Cutting a C₁₂H₁₀ hydrocarbon with two pentagons into fragments: lower bounds in the extended Hubbard model

The molecule is C₁₂H₁₀, with the SMILES C=CC=CC1=CC2=CC=CC2=C1. Its 12 carbons, numbered in that order, have one π orbital each, and the 13 bonds are 1–2–…–12, 5–12 and 7–11. The Hamiltonian is H = −Σ tᵢⱼhᵢⱼ + U Σ nᵢ↑nᵢ↓ + V Σ (nᵢ − 1)(nⱼ − 1), where hᵢⱼ = Σσ (c†ᵢσ cⱼσ + h.c.) hops along a bond. The hopping tᵢⱼ is 1.1 on 1–2 and 3–4, 0.9 on 2–3, 4–5 and 7–11, and 1 on the other bonds, with U = 6 and V = 1 on the bonds.

We bound E₀, the lowest energy of this finite lattice model with 12 π electrons, using interacting pieces of at most six atoms.

Bounds are rounded outwards (lower ones down, upper ones up, after a tiny safety margin that can shift even round values). Gaps and percentages come from the printed numbers.

From above, the best determinant found, which breaks spin symmetry with |n↑ − n↓| up to 0.90, gives −4.622 and a Lanczos vector of spin 0 over 853,776 determinants gives E₀ ≤ −6.018, with a hopping energy of −10.5. For a lower bound, put xᵢ = nᵢ − 1 and qᵢ = xᵢ²/2. Since Σxᵢ = 0, the on-site terms equal 6Σqᵢ, and any multiple μΣxᵢ can be subtracted. If H is cut into pieces, E₀ is at least the sum of their lowest eigenvalues, each taken over all electron numbers N and spins S (Anderson's bound).

Start with the bonds. Each term is shared equally among those of the 13 pieces that contain it. Here μ = 0. Like pieces share a row.

piece | how many | N, S | energy ≥
−1.1h₁₂ + 6q₁ + 3q₂ + x₁x₂ | 1 | 2, 0 | −1.0612
−0.9h₂₃ + 3(q₂ + q₃) + x₂x₃ | 1 | 2, 0 | −1.0592
−1.1h₃₄ + 3(q₃ + q₄) + x₃x₄ | 1 | 2, 0 | −1.4167
−0.9h₄₅ + 3q₄ + 2q₅ + x₄x₅ | 1 | 2, 0 | −1.2001
−h₅₆ + 2q₅ + 3q₆ + x₅x₆ | 6 | 2, 0 | −1.3861
−0.9h₇,₁₁ + 2(q₇ + q₁₁) + x₇x₁₁ | 1 | 2, 0 | −1.3682
−h₈₉ + 3(q₈ + q₉) + x₈x₉ | 2 | 2, 0 | −1.2361

So E₀ ≥ −1.0612 − 1.0592 − 1.4167 − 1.2001 − 6×1.3861 − 1.3682 − 2×1.2361 = −16.8942. The pieces' ground states disagree: ⟨q₂⟩ is 0.094 in {1, 2} but 0.129 in {2, 3} (the symmetry-averaged trial state has 0.075). Moving a little of a term to the piece where it contributes the higher energy raises the sum.

The next table tunes the shares, then adds a free-electron piece that spans the whole graph (its minimum is −Σ|one-electron levels|), and then lets overlapping pieces trade terms Sᵢ·Sⱼ, xᵢxⱼ and longer hops that cancel in the sum. Each entry has its own tuned μ. A piece that lies inside a larger one is dropped. A linking piece is a bond that those rings miss, with its neighbours if that makes at most six.

pieces | how many | atoms in each | equal | tuned | free piece | trades | gap/hopping energy | seconds
bonds | 13 | 2 | −16.90 | −16.75 | −12.57 | −12.57 | 62% | 2.2
stars (an atom and its neighbours) | 11 | 3–4 | −9.54 | −7.60 | −7.60 | −7.52 | 14% | 3.3
connected triples | 17 | 3 | −10.50 | −8.69 | −8.66 | −8.51 | 24% | 4.5
pentagons with linking pieces | 5 | 4–5 | −8.51 | −7.27 | −7.27 | −7.22 | 11% | 7.3
connected sets of four | 25 | 4 | −10.08 | −7.39 | −7.39 | −6.87 | 8.1% | 14
bonds with all their neighbours | 12 | 4–6 | −9.11 | −7.10 | −7.10 | −6.58 | 5.4% | 18

For the bonds with all their neighbours, the three steps remove 65%, 0% and 17% of the equal shares' gap. The connected sets of four end above the pentagons with linking pieces, although the latter have up to five atoms.

Here is a whole certificate on the bonds with all their neighbours, with the shares from the column “tuned” rounded. Here μ = 0. One piece is left with no terms. Copies are images under the symmetry (6↔12, 7↔11, 8↔10). A piece's slack is its mean in the symmetry-averaged trial state less its bound.

piece | copies | N, S | energy ≥ | slack
−1.1h₁₂ − 0.85h₂₃ − 0.35h₃₄ + 6q₁ + 5.8q₂ + 3.65q₃ − 0.4q₄ + x₁x₂ + 0.5x₂x₃ + 0.05x₃x₄ | 1 | 3, 1/2 or 5, 1/2 | −1.351 | 0.042
−0.05h₂₃ − 0.5h₃₄ − 0.25h₄₅ + 0.2q₂ + 1.9q₃ + 3.35q₄ − 0.05q₅ + 0.5x₂x₃ + 0.6x₃x₄ + 0.05x₄x₅ | 1 | 3, 1/2 or 5, 1/2 | −0.484 | 0.053
−0.25(h₃₄ + h₄₅) − 0.1(h₅₆ + h₅,₁₂) + 0.45q₃ + 2.75q₄ + 1.25q₅ + 0.1(q₆ + q₁₂) + 0.35(x₃x₄ + x₄x₅) + 0.25(x₅x₆ + x₅x₁₂) | 1 | 5, 1/2 | −0.366 | 0.059
−0.2h₄₅ − 0.4h₅₆ − 0.35h₅,₁₂ − 0.1h₆₇ + 0.15q₄ + 2.25q₅ + 2.3q₆ − 0.05q₇ + 0.4q₁₂ + 0.3x₄x₅ + 0.2x₅x₆ − 0.05x₅x₁₂ + 0.5x₆x₇ | 2 | 5, 1/2 | −0.571 | 0.126
−0.15h₅₆ − 0.55h₆₇ − 0.35h₇₈ − 0.2h₇,₁₁ + 0.15q₅ + 2.75q₆ + 3.05q₇ + 0.35q₈ + 0.6x₅x₆ + 0.3x₆x₇ + 0.2x₇x₈ + 0.25x₇x₁₁ | 2 | 5, 1/2 | −0.667 | 0.124
−0.35h₆₇ − 0.55h₇₈ − 0.25h₇,₁₁ − 0.15h₈₉ + 0.45q₆ + 3.1q₇ + 2.8q₈ + 0.25q₉ − 0.05q₁₁ + 0.2x₆x₇ + 0.25(x₇x₈ + x₇x₁₁) + 0.75x₈x₉ | 2 | 5, 1/2 | −0.691 | 0.141
−0.1h₇₈ − 0.45h₈₉ − 0.4h₉,₁₀ − 0.05q₇ + 2.4q₈ + 2.75q₉ + 0.45q₁₀ + 0.55x₇x₈ + 0.4x₈x₉ − 0.15x₉x₁₀ | 2 | 4, 0 | −0.545 | 0.097

So E₀ ≥ −1.351 − 0.484 − 0.366 − 2×0.571 − 2×0.667 − 2×0.691 − 2×0.545 = −7.149. The slacks of all copies add up to 1.130, which is this certificate's gap up to rounding, and 25% of that lies in the piece on {6, 7, 8, 9, 11} and its image. The best entry in the table of all the cuts gives −6.58 ≤ E₀ ≤ −6.018.